Choosing moments to bound the energy of a nine-site piece of the triangular lattice in the extended Hubbard model

The sites, with one orbital each, lie on a triangular grid:

 1   2   3   4
   5       6   7
 8   9

The 12 nearest-neighbour bonds are 1–2–3–4, 6–7, 8–9, 1–5, 2–5, 3–6, 4–6, 4–7, 5–8 and 5–9. The Hamiltonian is H = −t Σ hᵢⱼ + U Σ nᵢ↑nᵢ↓ + V Σ (nᵢ − 1)(nⱼ − 1), where hᵢⱼ = Σσ (c†ᵢσ cⱼσ + h.c.) hops along a bond. Here t = 1, U = 8 and V = 3 on the bonds, so energies are in units of t.

E₀ is the lowest energy of this finite lattice model with nine electrons. Which of 10 families of constraints raise a lower bound on it most cheaply?

Bounds are rounded outwards (lower ones down, upper ones up), and in the table of candidates, shares between 1.5% and 2% are rounded down. Unless stated otherwise, gaps and percentages come from the printed numbers.

The one-electron levels are −2.798, −2.432, −1.116, −0.091, 1 (three times), 1.493 and 1.943, so nine free electrons leave an open shell, with one in the three orbitals at 1, at a total of −11.87. With the interaction, the best determinant found gives E₀ ≤ −3.431, and a Lanczos vector of spin 1/2 over 15,876 determinants gives E₀ ≤ −4.394. Their difference, 0.963, serves as the correlation energy.

A ground state chosen with total Sᶻ = ½ makes the matrix ⟨A†B⟩ positive semidefinite for A, B in any list of operators, and has ⟨A†(Σnᵢ − 9)⟩ = ⟨A†(Sᶻ − ½)⟩ = 0, so the least ⟨H⟩ under these conditions is a lower bound. The first list has 1, cᵢσ, nᵢ, nᵢ↑nᵢ↓, cᵢ↑cᵢ↓, the spins Sᵢ and their adjoints. Averaging over the four permutations of the sites that preserve H leaves 314 unknown moments, and the bound is −11.645. No state has the optimal moments found. They make site 5 empty, single and double with probabilities p₀ = 0.000, p₁ = 1.000 and p₂ = 0.000, for which Cauchy–Schwarz limits √(⟨h₁₅⟩² + ⟨h₂₅⟩² + ⟨h₅₈⟩² + ⟨h₅₉⟩²) to √(8p₁)(√p₀ + √p₂) = 0.00, yet they have √(1.321² + 0.695² + 0.872² + 0.872²) = 1.94.

At site 2 the equations of motion are
  [c₂↑, H] = −c₁↑ − c₃↑ − c₅↑ + 8n₂↓c₂↑ + φc₂↑,
  [n₂↓c₂↑, H] = 8n₂↓c₂↑ + φn₂↓c₂↑ − (n₂↓c₁↑ − S⁻₂c₁↓ + c†₁↓c₂↑c₂↓) − (n₂↓c₃↑ − S⁻₂c₃↓ + c†₃↓c₂↑c₂↓) − (n₂↓c₅↑ − S⁻₂c₅↓ + c†₅↓c₂↑c₂↓),
where φ = 3(n₁ − 1) + 3(n₃ − 1) + 3(n₅ − 1) is the potential of the other sites.
They suggest some of these 10 candidates, each taken together with adjoints, spin-rotated images and i ↔ j:
- Hubbard operators: nᵢ↓cᵢ↑ on the 9 sites
- bond hops: c†ᵢσ cⱼσ′ on the 12 bonds
- spin-dressed electrons: Sᶻᵢcⱼ↑ + S⁻ᵢcⱼ↓ on the 12 bonds
- pair-dressed holes: c†ⱼ↓cᵢ↑cᵢ↓ on the 12 bonds
- electron triples: cᵢ↑cᵢ↓cⱼ↑ on the 12 bonds
- spin twists: Sᵢ×Sⱼ on the 12 bonds
- distant spin dressings: Sᶻᵢcₖ↑ + S⁻ᵢcₖ↓ on the 9 pairs i, k two bonds apart
- distant charge dressings: nᵢcₖ↑ on the 9 pairs i, k two bonds apart
- two-site density matrices: ρ ⪰ 0 on the 12 bonds
- three-site density matrices: ρ ⪰ 0 on the 14 connected triples

Each round tries every candidate left. The table gives the share of the remaining gap that it closes, and in brackets the moments that it adds. Of those that close at least 2% and a third of the round's largest share, the best per added moment is kept. A row ends when its family is kept. We stop after six rounds. Figures for sets whose bounds aren't printed use unrounded values.

candidate | round 1 | round 2 | round 3 | round 4 | round 5 | round 6
Hubbard operators | 54% (134) | 40% (84)
bond hops | 85% (706) | 79% (674) | 68% (674)
spin-dressed electrons | 0% (490) | 14% (440) | 26% (601) | 30% (505)
pair-dressed holes | 33% (421) | 3% (389) | 6% (565) | 15% (490) | 21% (823) | 11% (643)
electron triples | 0% (369) | 4% (333) | 3% (333) | 8% (270) | 4% (258) | 1% (150)
spin twists | 0% (103) | 2% (103) | 1% (103) | 3% (326) | 3% (242) | 5% (161)
distant spin dressings | 0% (323) | 5% (323) | 5% (419) | 5% (357) | 10% (690) | 6% (630)
distant charge dressings | 11% (302) | 5% (302) | 35% (398) | 1.7% (338) | 9% (676) | 9% (598)
two-site density matrices | 36% (50)
three-site density matrices | 72% (1529) | 57% (1479) | 51% (1443) | 46% (1215) | 41% (1056)

round | added | moments | largest block | seconds for the kept set | E₀ ≥ | gap/correlation energy
1 | two-site density matrices | 364 | 20 | 0.2 | −9.019 | 480%
2 | Hubbard operators | 448 | 20 | 0.3 | −7.181 | 289%
3 | bond hops | 1122 | 52 | 1.0 | −5.298 | 94%
4 | spin-dressed electrons | 1627 | 52 | 1.7 | −5.030 | 66%
5 | three-site density matrices | 2683 | 52 | 10 | −4.767 | 39%
6 | spin twists | 2844 | 59 | 9.0 | −4.749 | 37%

The distant charge dressings work together with the Hubbard operators: they raise the bound by 0.226 in round 2, but by 0.973 in round 3. Once the bond hops are in, the gain from distant charge dressings falls from 0.973 to 0.016. Leaving one family out of the final set multiplies its gap by 1.00 (two-site density matrices), 1.16 (Hubbard operators), 2.9 (bond hops), 1.17 (spin-dressed electrons), 1.74 (three-site density matrices) and 1.05 (spin twists).

Here are some uncertified moments of the optima found, beside the symmetry-averaged trial state's. Some spin correlations are left out.

moment | round 1 | round 2 | round 6 | trial state
⟨n₁⟩ | 1.006 | 1.036 | 0.999 | 0.991
⟨n₂⟩ | 0.998 | 0.958 | 1.007 | 1.040
⟨n₃⟩ | 1.009 | 1.049 | 1.024 | 0.986
⟨n₄⟩ | 0.992 | 0.967 | 1.003 | 1.035
⟨n₅⟩ | 0.978 | 0.982 | 0.971 | 1.002
⟨n₇⟩ | 1.007 | 1.030 | 1.004 | 0.964
⟨n₈⟩ | 1.009 | 1.005 | 0.995 | 0.974
⟨n₁↑n₁↓⟩ | 0.063 | 0.091 | 0.069 | 0.065
⟨n₂↑n₂↓⟩ | 0.065 | 0.135 | 0.103 | 0.096
⟨n₃↑n₃↓⟩ | 0.069 | 0.179 | 0.114 | 0.082
⟨n₄↑n₄↓⟩ | 0.049 | 0.091 | 0.079 | 0.078
⟨n₅↑n₅↓⟩ | 0.102 | 0.117 | 0.096 | 0.096
⟨n₇↑n₇↓⟩ | 0.058 | 0.098 | 0.073 | 0.052
⟨n₈↑n₈↓⟩ | 0.073 | 0.074 | 0.063 | 0.057
⟨h₁₂⟩ | 0.848 | 0.832 | 0.659 | 0.339
⟨h₁₅⟩ | 1.058 | 0.907 | 0.894 | 1.202
⟨h₂₃⟩ | 1.242 | 1.211 | 1.021 | 0.984
⟨h₂₅⟩ | 0.871 | 0.827 | 0.520 | 0.380
⟨h₃₄⟩ | 0.940 | 0.772 | 0.632 | 0.587
⟨h₄₆⟩ | 0.521 | 0.662 | 0.399 | 0.070
⟨h₄₇⟩ | 0.916 | 0.871 | 0.746 | 0.817
⟨S₁·S₂⟩ | – | – | −0.167 | 0.013
⟨S₁·S₅⟩ | – | – | −0.340 | −0.576
⟨S₂·S₃⟩ | – | – | −0.404 | −0.438
⟨S₂·S₅⟩ | – | – | −0.072 | −0.019
⟨S₃·S₄⟩ | – | – | −0.200 | −0.238
⟨S₄·S₆⟩ | – | – | −0.014 | 0.192

With the multipliers checked in interval arithmetic, the families kept give −4.749 ≤ E₀ ≤ −4.394. For other values of V, here is the bracket with the first list and Hubbard operators, and the share of it that one more family closes. Families that would need 1800 moments or more in the original model are left out.

V | 0 | 1 | 2 | 4 | 8
E₀ ≤ | −3.026 | −3.384 | −3.827 | −5.153 | −20.793
E₀ ≥ | −4.637 | −5.365 | −6.336 | −9.838 | −26.487
bond hops | 33% | 47% | 58% | 72% | 60%
spin-dressed electrons | 76% | 63% | 48% | 16% | 5%
pair-dressed holes | 9% | 10% | 11% | 9% | 16%
electron triples | 0% | 8% | 9% | 12% | 8%
spin twists | 0% | 0% | 0% | 0% | 0%
distant spin dressings | 7% | 7% | 6% | 2% | 0.3%
distant charge dressings | 0.4% | 12% | 24% | 45% | 36%
two-site density matrices | 19% | 18% | 17% | 15% | 14%